Free energy of a spin-1/2 Heisenberg cluster of seven sites

Quantum spins a, b, c, d, e, f, g of size 1/2 have H = ΣJ S·S′ = a·c + b·c + b·e + c·d + c·f + d·e + e·f + e·g − d·f. With ħ and Boltzmann's constant 1, bound F = −T ln Z at T = 1/2.

Bounds are rounded outwards (lower ones down, upper ones up), and the gaps between them come from the printed numbers.

There are 2⁷ = 128 states. With X = S(S + 1) = 3/4, the means mₙ of Hⁿ over them are m₁ = 0, m₂ = ΣJ²XX′/3 = (8×(3/4)² + (3/4)²)/3 = 27/16 and, with two triangles, cdf and def, m₃ = (2/3)ΣΠ(JX) − ΣJ³XX′/6 = (2/3)(−2×27/64) − (63/16)/6 = −39/32. Exact integer traces give the next ones as 1941/256, −3675/256, 222303/4096, −1182573/8192.

Adding angular momenta, c·(a + b + d + f) ≥ −3/2, e·(b + d + f + g) ≥ −3/2 and −d·f ≥ −1/4, so H ≥ −13/4. Likewise c·(a + b + d + f) ≤ 1, e·(b + d + f + g) ≤ 1 and −d·f ≤ 3/4, so H ≤ 11/4.

Z/128 is the mean over the spectrum of φ(x) = exp(−2x), whose derivatives alternate in sign. A Gauss, Radau or Lobatto rule replaces the spectrum by a few weighted nodes with the same first K moments. It fixes none, one or both of those two ends as nodes, and the others are the roots of an orthogonal polynomial. By Hermite's remainder it overestimates Z if it has a node at −13/4, and otherwise underestimates it.
K = 2: Radau gives (27/196) φ(−13/4) + (169/196) φ(27/52) ≈ 91.63 + 0.31, so F ≥ −4.687.
   Radau gives (121/148) φ(−27/44) + (27/148) φ(11/4) ≈ 2.789 + 0.001, so F ≤ −2.939.
K = 3: Lobatto gives (283/3064) φ(−13/4) + 0.8138 φ(3/58) + (235/2504) φ(11/4) ≈ 61.43 + 0.73 + 0.0004, so F ≥ −4.491.
   Gauss, from the roots of 144x² + 104x − 243, gives 0.36609 φ(−1.7094) + 0.6339 φ(0.9872) ≈ 11.178 + 0.088, so F ≤ −3.636.
K = 4: Radau, from the roots of 752x² − 312x − 825, gives (111/2033) φ(−13/4) + 0.4814 φ(−0.8603) + 0.4640 φ(1.275) ≈ 36.32 + 2.69 + 0.04, so F ≥ −4.259.
   Radau, from the roots of 4528x² + 6888x − 5421, gives 0.25259 φ(−2.0932) + 0.7009 φ(0.5720) + 0.04648 φ(11/4) ≈ 16.62 + 0.22 + 0.0002, so F ≤ −3.837.
K = 5: Lobatto, from the roots of 16016x² + 1480x − 17991, gives 0.04768 φ(−13/4) + 0.3981 φ(−1.107) + 0.5350 φ(1.015) + 0.01919 φ(11/4) ≈ 31.71 + 3.64 + 0.07 + 8×10⁻⁵, so F ≥ −4.210.
   Gauss, from the roots of 592x³ + 1048x² − 1903x − 1047, gives 0.111636 φ(−2.71447) + 0.5064 φ(−0.4630) + 0.3820 φ(1.407) ≈ 25.44 + 1.28 + 0.02, so F ≤ −4.069.
K = 6: Radau, from the roots of 131680x³ + 19968x² − 334858x + 945, gives 0.03908 φ(−13/4) + 0.20281 φ(−1.6736) + 0.4519 φ(0.002823) + 0.3062 φ(1.519) ≈ 25.99 + 5.76 + 0.45 + 0.01, so F ≥ −4.163.
   Radau, from the roots of x³ + 2.3450x² − 2.3403x − 2.4566, gives 0.088348 φ(−2.8627) + 0.4546 φ(−0.7030) + 0.44755 φ(1.221) + 0.0095069 φ(11/4) ≈ 27.08 + 1.85 + 0.04 + 4×10⁻⁵, so F ≤ −4.109.

Twenty traces took <0.01 s. Gaps are relative to −T ln 128 − F, which is 1.72 at the last row's midpoint, and K = 11 is skipped.
K | F ≥ | F ≤ | gap
6 | −4.163 | −4.109 | 3.1%
7 | −4.154 | −4.138 | 0.93%
8 | −4.1462 | −4.1419 | 0.25%
9 | −4.1452 | −4.1440 | 0.070%
10 | −4.14457 | −4.14431 | 0.015%
12 | −4.1445058 | −4.1444973 | 0.00049%
13 | −4.1445032 | −4.1445015 | 9.9×10⁻⁵%
For the lower bound at K = 6, the bond-by-bond floor −25/4 gives −4.675, and the floor −3.22 from a certified diagonalization gives −4.160.

The susceptibility has χT = tr M²e^(−H/T)/Z, with M = ΣSᶻ. The same rules bound that trace, on the spectrum weighted by M², and it is divided by the opposite bound on Z. The mean of M² over all states is ΣX/3 = 7/4, that of M²H is (2/9)ΣJXX′ = 7/8, and higher powers of H give 197/64, 43/32, 11123/1024, −13423/2048. With K = 12:
T | F ≥ | F ≤ | χT ≥ | χT ≤
2 | −10.169 | −10.168 | 1.348 | 1.349
1 | −5.810 | −5.809 | 1.086 | 1.087
1/2 | −4.145 | −4.144 | 0.979 | 0.980
1/4 | −3.602 | −3.600 | 1.110 | 1.118
1/8 | −3.40 | −3.38 | 1.14 | 1.32